The best order of 5 unequal ions on a ring

5 classical particles move on a circle of radius 1: 1 of kind A (charge q = 1), 2 of kind B (charge q = 3), 1 of kind C (charge q = 6) and 1 of kind D (charge q = 9). A pair at chord distance r adds qq′/r. Find the order in the ground state, and enclose its energy E₀.

Bounds, including the cost of other orders, are rounded outwards (lower ones down, upper ones up), and the closest rival's energy down and its slack up. Percentages come from the printed bounds.

Clusters first. Each pair is best off diametrically opposite, which gives AB 2 × 1.5, AC 1 × 3, AD 1 × 4.5, BB 1 × 4.5, BC 2 × 9, BD 2 × 13.5, CD 1 × 27. So E₀ ≥ 87. The sum of a triple's three such pair energies has the minimum (certified as below) ABB 8.437 (×1), ABC 14.895 (×2), ABD 21.231 (×2), ACD 37.140 (×1), BBC 25.733 (×1), BBD 35.587 (×1), BCD 56.052 (×2). Each pair lies in 3 triples, and dividing the total by 3 gives E₀ ≥ 97.08. The 5 clusters of 4, divided by 3, give 105.23.

In a fixed cyclic order a pair's angle θ stays between 0 and 2π, and with r = 2 sin(θ/2) its energy has a second derivative of at least (1/8)qq′. Under shifts δ with Σqδ = 0, the pairs' Taylor terms ½ × (1/8)qq′(δ − δ′)² add up to (11/8)Σqδ², as Σq = 22. So trial angles with net torques G (per radian) bound their whole order by E ≥ E_trial − Σ (2/11)G²/q. Take ABCBD at 0, 44.98, 121.23, 198.93, 289.87 degrees. For each later particle, a row gives the distance, the pair energy and the torque on that particle, each calculated from the angles.
A₁ | 0.76504, 3.92134125, 4.73582 | 1.74268, 3.44296381, 0.96941 | 1.97277, 1.52070248, −0.12676 | 1.14901, 7.83282502, −5.57973
B₂ | 1.23476, 14.57775103, 9.2875 | 1.94854, 4.6188342, 0.53423 | 1.68781, 15.99702663, −5.08483
C₃ | 1.25457, 14.34757572, 8.90647 | 1.99018, 27.13321926, 1.34935
B₄ | 1.42577, 18.93717939, 9.31451
particle | G | slack
A₁ | 0.00126 | 2.9×10⁻⁷
B₂ | −0.00108 | 7.1×10⁻⁸
C₃ | 0.00109 | 3.6×10⁻⁸
B₄ | −0.00057 | 2.0×10⁻⁸
D₅ | −0.0007 | 9.9×10⁻⁹
The rows' pair energies sum to 16.71783256 + 35.19361186 + 41.48079498 + 18.93717939. The minimum for ABCBD is therefore in [112.32941836, 112.32941880].

trial for ABCBD | lower | upper | gap/E₀
equal spacing | 105 | 116 | 9.8%
equilibrium rounded to 5° | 112.264 | 112.350 | 0.077%
equilibrium rounded to 1° | 112.3280 | 112.3300 | 0.0018%
equilibrium rounded to 0.1° | 112.329354 | 112.329441 | 7.7×10⁻⁵%
Measured from the final upper bound, the cluster bounds leave 23%, 14% and 6.3%.

The closest rival, ACBBD, taken at 0, 61.2, 137.39, 197.55, 287.43, has the torques −0.00086, 0.00301, −0.00242, −0.00142, 0.00169, so it can't go below its energy less its slack, 112.32942357 − 0.00000095 = 112.32942262. Certifying all 6 orders (up to rotation and reflection) at their equilibria, in interval arithmetic, took under 0.01 s.
rank | order | spacings, each to the nearest degree | E, at least
1 | ABCBD | 45, 76, 78, 91, 70 | 112.329418740
2 | ACBBD | 61, 76, 60, 90, 73 | 112.32942334
3 | ABDBC | 44, 90, 91, 77, 58 | 112.4097
4 | ABBCD | 44, 59, 76, 111, 70 | 112.648
5 | ABBDC | 43, 59, 90, 111, 57 | 112.736
6 | ABCDB | 42, 76, 111, 89, 42 | 112.845
The first equilibrium's energy is at most 112.329418741. So 112.329418740 ≤ E₀ ≤ 112.329418741, and the ground state is ABCBD. Any inequivalent order costs at least 4.5×10⁻⁶ more, about 4.0×10⁻⁶% of E₀.